The second electron miniband of an InGaAs-based superlattice with eight layers in 33.2 nm

At zero in-plane momentum, an electron's envelope u(z) has H = −(d/dz) p (d/dz) + V, with p = (38.1/m) meV nm² for a relative mass m. These model layers repeat without end:

layer | material | d (nm) | V (meV) | m
1 | In0.52Al0.48As | 2 | 520 | 0.075
2 | In0.53Ga0.47As | 7 | 0 | 0.043
3 | In0.52Al0.48As | 2.5 | 520 | 0.075
4 | In0.53Ga0.47As | 6 | 0 | 0.043
5 | In0.52Al0.48As | 1.2 | 520 | 0.075
6 | In0.53Ga0.47As | 7 | 0 | 0.043
7 | In0.52Al0.48As | 2.5 | 520 | 0.075
8 | In0.53Ga0.47As | 5 | 0 | 0.043

Enclose miniband 2 for all Bloch vectors, in meV.

All bounds are rounded outwards (lower ones down, upper ones up). Widths, gaps and percentages come from the printed bounds.

A free (Neumann) cut lets u jump, so it can only lower the levels. A hard (Dirichlet) one forces u = 0, and can only raise them. Neither leaves any dependence on the Bloch vector. Cutting all eight interfaces leaves boxes with levels V + p(jπ/d)², from j = 0 if free and j = 1 if hard. Here p ≈ 508.0, 886.0, 508.0, 886.0, 508.0, 886.0, 508.0, 886.0 and pπ²/d² ≈ 1253, 178.5, 802.2, 242.9, 3482, 178.5, 802.2, 349.8. Rounded outwards, the free levels start 0, 0, 0 and the hard ones 179, 179, 243.

Cutting through the middles of layers 1, 3, 5 and 7 leaves four wells.

between layers | lowest free levels ≥ | lowest hard levels ≤
1 and 3 | 69.80, 285.14 | 92.27, 379.15
3 and 5 | 74.86 | 125.44
5 and 7 | 62.15, 273.17 | 99.82, 408.23
7 and 1 | 104.16 | 147.26

Sorted, these put miniband 2 in [69.80, 99.82] and miniband 3 above 74.86, which doesn't separate them.

Each level is certified by a count. A layer's solution with end values u and w gives ⟨H − E⟩ = a(u² + w²) − 2buw, where q = √(|E − V|/p), a = pq cot qd and b = pq/sin qd (hyperbolic if E < V). Adding these forms gives an exact Schur complement, a cyclic matrix in which neighbouring interfaces couple by −b (the last by +b if u is antiperiodic). So the levels below E number Σ ⌊qd/π⌋, over layers with E > V, plus that matrix's negative pivots (Wittrick–Williams).

By Floquet theory the bottom of miniband 2 is the second antiperiodic level. At E = 78.2, with p and q unrounded in the later columns:

layer | E − V | q | qd | a | b
1 | −441.8 | 0.9326 | 1.865 | 497.030 | 150.349
2 | 78.2 | 0.2971 | 2.080 | −146.815 | 301.402
3 | −441.8 | 0.9326 | 2.331 | 482.774 | 92.933
4 | 78.2 | 0.2971 | 1.782 | −56.570 | 269.238
5 | −441.8 | 0.9326 | 1.119 | 586.863 | 346.373
6 | 78.2 | 0.2971 | 2.080 | −146.815 | 301.402
7 | −441.8 | 0.9326 | 2.331 | 482.774 | 92.933
8 | 78.2 | 0.2971 | 1.485 | 22.532 | 264.190

From the interface before layer 1, the diagonal is 519.562, 350.215, 335.959, 426.204, 530.293, 440.048, 335.959, 505.306 and the corner entry 264.190. These rounded entries have pivots 520, 307, 39.8, 209, 184, −214, 761, 1.8, of the same signs as the exact ones, so the count is 0 + 1 = 1 and the bottom is above 78.2.

The top of miniband 2 is the second periodic level. At E = 79.16:

layer | E − V | q | qd | a | b
1 | −440.84 | 0.9316 | 1.863 | 496.5868 | 150.5051
2 | 79.16 | 0.2989 | 2.092 | −152.1635 | 305.4393
3 | −440.84 | 0.9316 | 2.329 | 482.2957 | 93.0720
4 | 79.16 | 0.2989 | 1.793 | −59.9460 | 271.5382
5 | −440.84 | 0.9316 | 1.118 | 586.5334 | 346.5180
6 | 79.16 | 0.2989 | 2.092 | −152.1635 | 305.4393
7 | −440.84 | 0.9316 | 2.329 | 482.2957 | 93.0720
8 | 79.16 | 0.2989 | 1.494 | 20.2467 | 265.6113

From the interface before layer 1, the diagonal is 516.8335, 344.4233, 330.1322, 422.3497, 526.5874, 434.3699, 330.1322, 502.5424 and the corner entry −265.6113. These rounded entries have pivots 517, 301, 19.8, −15.8, 5196, 411, 103, −2.9, of the same signs as the exact ones, so the count is 0 + 2 = 2 and the top is below 79.16.

Bisecting on the same count gives the levels for each choice of cut:

cut at | bottom ≥ | top ≤ | excess over the last row's width | time
every interface | 0 | 179 | 1.9×10⁴% | –
every barrier | 69.80 | 99.82 | 3053% | 0.4 s
middle of layer 1 only | 74.0 | 86.6 | 1224% | 0.1 s on average
middle of layer 2 only | 77.2 | 106.6 | 2988% | –
middle of layer 3 only | 74.81 | 82.81 | 740% | –
middle of layer 4 only | 76.87 | 79.39 | 165% | –
middle of layer 5 only | 74.8 | 93.2 | 1833% | –
middle of layer 6 only | 77.6 | 96.3 | 1864% | –
middle of layer 7 only | 78.203 | 79.248 | 9.8% | –
middle of layer 8 only | 77.28 | 80.11 | 197% | –
no cut | 78.206 | 79.158 | – | 71 ms

The free cut in layer 1 loses about 4.2 at the bottom. Adding γu² just after it and subtracting γu² just before it changes nothing in the uncut crystal, but makes the bound 76.643 at γ = 130, 78.205 at γ = 260 and 69.806 at γ = 520 meV nm. These γ are chosen from the uncut crystal's edge state, as about half, once and twice its p(du/dz)/u ≈ 261 there.

With no cut, the bottom is also at most 78.207 and the top at least 79.157, so the width lies in [0.950, 0.952]. Miniband 1 ends in [69.759, 69.760], so the gap below lies in [8.446, 8.448]. Miniband 3 starts in [106.741, 106.742], so the gap above lies in [27.583, 27.585].